Where the heavier nuclei go in LiHeH₂⁶⁺ as a piece of the diamond lattice

Sites 1–4 are fixed at (0,0,1), (1,1,0), (2,2,1) and (3,3,0), in units of 0.7/√3. Arrangement I has Li on 1 and He on 2; II has Li on 1 and He on 3; III has Li on 1 and He on 4; IV has Li on 2 and He on 1; V has Li on 3 and He on 1; VI has Li on 2 and He on 3. The other sites hold protons. An electron in ℝ³ has H = −½Δ − Σ Zᵢ/rᵢ in atomic units, Zᵢ being the 4 charges and rᵢ its distances to them. How do I, II, III, IV, V and VI rank by the ground energy E, and by E + U with the nuclear repulsion U?

Bounds are rounded outwards (lower ones down, upper ones up). Differences and the percentage come from the printed bounds.

First, each one's point group, its repulsion, and the upper bound from an atomic orbital exp(−Zᵢrᵢ) on the best site:
I (Cs): U = 9/0.7 + 5/√(3.92/3) + 3/√(9.31/3) is in [18.9342, 18.9343]. Site 1 feels the potential 2/0.7 + 1/1.14 + 1/1.76 ≈ 4.30, and gives E ≤ −8.66.
II (Cs): U = 7/0.7 + 7/√(3.92/3) + 3/√(9.31/3) is in [17.8266, 17.8267]. Site 1 feels the potential 1/0.7 + 2/1.14 + 1/1.76 ≈ 3.75, and gives E ≤ −8.17.
III (Cs): U = 6/0.7 + 5/√(3.92/3) + 6/√(9.31/3) is in [16.3514, 16.3515]. Site 1 feels the potential 1/0.7 + 1/1.14 + 2/1.76 ≈ 3.44, and gives E ≤ −7.86.
IV (Cs): U = 10/0.7 + 5/√(3.92/3) + 2/√(9.31/3) is in [19.7951, 19.7952]. Site 2 feels the potential 3/0.7 + 1/1.14 ≈ 5.16, and gives E ≤ −9.45.
V (Cs): U = 8/0.7 + 7/√(3.92/3) + 2/√(9.31/3) is in [18.6876, 18.6877]. Site 3 feels the potential 2/0.7 + 2/1.14 ≈ 4.61, and gives E ≤ −8.96.
VI (Cs): U = 11/0.7 + 5/√(3.92/3) + 1/√(9.31/3) is in [20.6560, 20.6561]. Site 2 is as in IV.

By Lieb's monotonicity theorem, E can't fall if none of the 6 distances shrinks. No matching of equal nuclei does that for any two of I, II, III, IV, V and VI.

Write E = −k²/2. Relative to −½Δ + k²/2, each k/rᵢ has the eigenvalue 1/n on the nth shell of Sturmians (hydrogen orbitals with exponent k) about its site. Raising these to 1/(N+1) past shell N can only strengthen the attraction, and dropping them only weaken it, so finite matrices enclose E (Birman–Schwinger). The table has these enclosures, and how many of the 15 pairs they order.
N | I | II | III | IV | V | VI | by E | by E+U | time
2 | [−10.4, −7.6] | [−9.88, −6.89] | [−9.79, −6.33] | [−10.6, −8.0] | [−10.2, −7.3] | [−10.6, −8.1] | 0 | 1 | 50 ms
4 | [−9.50, −8.90] | [−8.85, −8.25] | [−8.49, −7.63] | [−9.89, −9.44] | [−9.35, −8.87] | [−10.01, −9.64] | 11 | 11 | 70 ms
6 | [−9.38, −9.17] | [−8.70, −8.48] | [−8.28, −7.97] | [−9.80, −9.65] | [−9.25, −9.08] | [−9.93, −9.80] | 13 | 14 | 0.2 s
8 | [−9.335, −9.244] | [−8.66, −8.55] | [−8.22, −8.07] | [−9.769, −9.702] | [−9.213, −9.134] | [−9.904, −9.843] | 15 | 15 | 0.6 s
12 | [−9.314, −9.281] | [−8.633, −8.595] | [−8.181, −8.128] | [−9.753, −9.729] | [−9.194, −9.165] | [−9.889, −9.867] | 15 | 15 | 7.1 s

With the best bounds above, the differences in E are IV − VI in [0.114, 0.160], I − IV in [0.415, 0.472], V − I in [0.087, 0.149], II − V in [0.532, 0.599] and III − II in [0.414, 0.505]. So VI < IV < I < V < II < III. The widest enclosure is 3.1% of the least difference between VI and III, 1.686. The single orbitals wrongly put V below I. The differences in E + U are II − III in [0.970, 1.062], V − II in [0.261, 0.330], I − V in [0.097, 0.160], IV − I in [0.388, 0.446] and VI − IV in [0.700, 0.747]. So III < II < V < I < IV < VI.